Heat-bath dynamics of the paths of a 3-state Markov chain

A doubly infinite sequence of the letters a, b, c is a stationary Markov chain, whose transition matrix is [[3,0,1], [2,1,1], [1,2,1]]/4. At rate 1 each site is redrawn given all the others. Bound the generator's gap Δ in equilibrium.

All bounds are rounded outwards (lower ones down, upper ones up). The percentage width comes from the printed bounds, as does the percentage after “at least”, which is rounded down.

Minus the generator is H = Σhᵢ, with projectors hᵢ = 1 − (conditional average over site i). In each context, with a dot for that site, the odds of a:b:c are
9:0:1 in a·a
3:0:1 in a·c
6:2:1 in b·a
0:1:2 in b·b
2:1:1 in b·c
3:4:1 in c·a
0:1:1 in c·b
1:2:1 in c·c
Elsewhere its value is forced.
The moves connect all fillings of 2 or more sites, so only constants are invariant.

Path coupling gives Δ ≥ κ if a one-site difference between two copies always heals faster, by κ, than it spreads. The same update rule extends to forbidden configurations, so the copies may pass through those. The difference heals at rate 1, and spreads at the total variation by which it shifts a neighbour's law. When the site beyond is a, b, c, that is:
difference | left | right | worst total
a/b | 9/10, 2/3, 3/8 | 7/30, 1/3, 1/4 | 37/30
a/c | 3/20, 1/6, 1/8 | 21/40, 1/2, 1/2 | 83/120
b/c | 3/4, 1/2, 1/4 | 7/24, 1/6, 1/4 | 25/24
So κ = 1 − 37/30 = −7/30, which fails.

On 2 free sites (in parentheses) between fixed ones, the slowest blocks of H are
a(aa,ac,ca,cb,cc)a: [[8,−4,−4,0,0], [−36,46,0,0,−10], [−36,0,61,−20,−5], [0,0,−15,20,−5], [0,−30,−15,−20,65]]/40, characteristic polynomial x(x − 1)(x − 2)(800x² − 1600x + 437), eigenvalues 0, (40 − 11√6)/40, 1, (40 + 11√6)/40, 2
a(aa,ac,ca,cb,cc)c: [[7,−5,−2,0,0], [−15,20,0,0,−5], [−18,0,33,−10,−5], [0,0,−5,10,−5], [0,−15,−5,−10,30]]/20, characteristic polynomial x(x − 1)(x − 2)(20x² − 40x + 11), eigenvalues 0, (10 − 3√5)/10, 1, (10 + 3√5)/10, 2
a(ac,cb,cc)b: [[1,0,−1], [0,2,−2], [−3,−2,5]]/4, characteristic polynomial x(8x² − 16x + 5), eigenvalues 0, (4 − √6)/4, (4 + √6)/4

A short certificate, checked exactly, is M = 0.36{h₁,h₂} + 0.64{h₂,h₃} + {h₁,h₃} + ΣᵢΣ_P aᵢ(P) Pᵢ ≥ 0, where h = ΣP, with one projector P for each context:
context | a₁, a₂, a₃ | 1 − Σa
a·a | 0.19, 0.65, −0.02 | 0.18
a·c | 0.32, 0.45, 0.05 | 0.18
b·a | 0.09, 0.55, 0.18 | 0.18
b·b | 0.4, 0, 0.42 | 0.18
b·c | 0.25, 0.37, 0.2 | 0.18
c·a | 0.08, 0.3, 0.44 | 0.18
c·b | 0.2, 0.23, 0.39 | 0.18
c·c | 0.1, 0.24, 0.48 | 0.18
The anticommutators have total weight 1 at each distance up to 2, as in H², and farther terms commute and have products ≥ 0. So the translates of M add up to at most H² − 0.18H, and Δ ≥ 0.18.

The transfer matrix on a, b, c is [[3,0,1], [2,1,1], [1,2,1]]/4. From x(4x − 1)(x − 1) = 0 its top eigenvalue is 1, with left vector (7, 2, 3) and right (1, 1, 1). So P(aa) = 7/16, P(ac) = 7/48, P(ba) = 1/12, P(bb) = 1/24, P(bc) = 1/24, P(ca) = 1/16, P(cb) = 1/8, P(cc) = 1/16.

Upper bounds. A test function Σₓe^(ikx)uₓ gives Δ ≤ f/S, its Dirichlet form over its variance, per site. Below, [w] is 1 where the string w occurs and 0 elsewhere. For u = [a] at k = 0, f sums probability × rate × |change|² over one direction of each move that contributes: a(c→a)a 7/192 × 9/10 × 1; a(c→a)c 7/192 × 3/4 × 1; b(b→a)a 1/48 × 2/3 × 1; b(b→a)c 1/96 × 1/2 × 1; b(c→a)a 1/96 × 2/3 × 1; b(c→a)c 1/96 × 1/2 × 1; c(b→a)a 1/16 × 3/8 × 1; c(b→a)c 1/32 × 1/4 × 1; c(c→a)a 1/64 × 3/8 × 1; c(c→a)c 1/64 × 1/4 × 1. S is the Fourier sum of the covariances at all distances. The best few distinct bounds from each length of string, with k the best multiple of π/2 or π/3 for each u:
u | mean | covariance at distance 0, 1, … | k | S | f | Δ ≤
[a] | 7/12 | 35/144, 7/72, 7/288 | 0 | 217/432 | 339/2560 | 0.264
[b] | 1/6 | 5/36, 1/72, 1/288 | 0 | 19/108 | 323/3456 | 17/32
[a] − [b] | 5/12 | 83/144, 2/9, 1/18 | 0 | 505/432 | 0.327 | 0.280
[a] − [c] | 1/3 | 13/18, 13/72, 13/288 | 0 | 65/54 | 911/2160 | 0.351
[aa] | 7/16 | 63/256, 35/256, 7/128 | 0 | 511/768 | 1603/7680 | 229/730
[ac] | 7/48 | 287/2304, −49/2304, −7/576 | π/3 | 203/1664 | 79/960 | 0.675
[aaa] | 21/64 | 903/4096, 567/4096, 315/4096 | 0 | 3003/4096 | 2821/10240 | 62/165
[aac] | 7/64 | 399/4096, −49/4096, −49/4096 | π/3 | 0.112 | 0.0788 | 0.704
Optimizing u on 2, 3, 4, 5, 6 sites (5, 13, 34, 89, 233 parameters, 0.2 s) gives Δ ≤ 0.2521, 0.24637, 0.246116, 0.246098, 0.246096 at k = 0.

Lower bounds. Let εₘ be the least nonzero level of m consecutive terms with the worst fixed boundary. Terms more than 1 apart commute, so their products are ≥ 0, and ‖h‖ ≤ 1. Squaring the block and adding its translates, as Knabe did, then gives Δ ≥ (mεₘ − 1)/(m − 1). Gosset and Mozgunov's weights j(m + 1 − j) on the terms give (28/27)(ε₆ − 3/28) at m = 6. More flexibly, a semidefinite program makes Σᵢⱼhᵢhⱼ/(m − |i − j|) − γΣhᵢ/m + Y⊗1 − 1⊗Y ≥ 0 on the block, where Y acts on the excited states of m − 1 terms, within each class of strings that they connect. Over all translates Y cancels and only distant products are missing, so H² ≥ γH and Δ ≥ γ.
m | largest matrix | εₘ ≥ | that boundary | Knabe | Gosset–Mozgunov | unknowns in Y | γ | seconds
2 | 8 | 0.3263 | a…a | none | none | 16 | 0.199 | 0.04
3 | 21 | 0.2846 | a…c | none | none | 155 | 0.2439 | 0.05
4 | 55 | 0.2680 | a…c | 0.024 | 0.0809 | 1180 | 0.24588 | 0.7
5 | 144 | 0.2602 | a…c | 0.0752 | 0.128 | 8394 | 0.246063 | 100
6 | 377 | 0.2560 | a…c | 0.1072 | 0.154 | – | not run | 0.5

What mattered at m = 4. Each version of that inequality is limited by a worst block state (uncertified), whose products at distance 0, 1, … add up to about the best γ, in units of its energy. With Y = 0 it has 23, 43, 27, 7% of its energy on successive terms, whereas Y forces equal shares.
version | % of its energy in the leading contexts | products by distance | γ
Y = 0 | a·a: 32, c·a: 27, a·c: 18, c·c: 16, the rest: 7 | 1.0000, −0.9847, 0.0152, 0.0002 | 0.0306
no products beyond distance 1 | c·a: 38, a·a: 34, a·c: 10, b·a: 8, the rest: 10 | 1.000, −0.792 | 0.208
full | c·a: 33, a·a: 28, b·a: 13, a·c: 12, the rest: 14 | 1.000, −0.774, 0.019, 0.001 | 0.24588

So 0.246063 ≤ Δ ≤ 0.246096, a width of 0.013% of the upper bound. The level ε₆ exceeds Δ by at least 4.0%.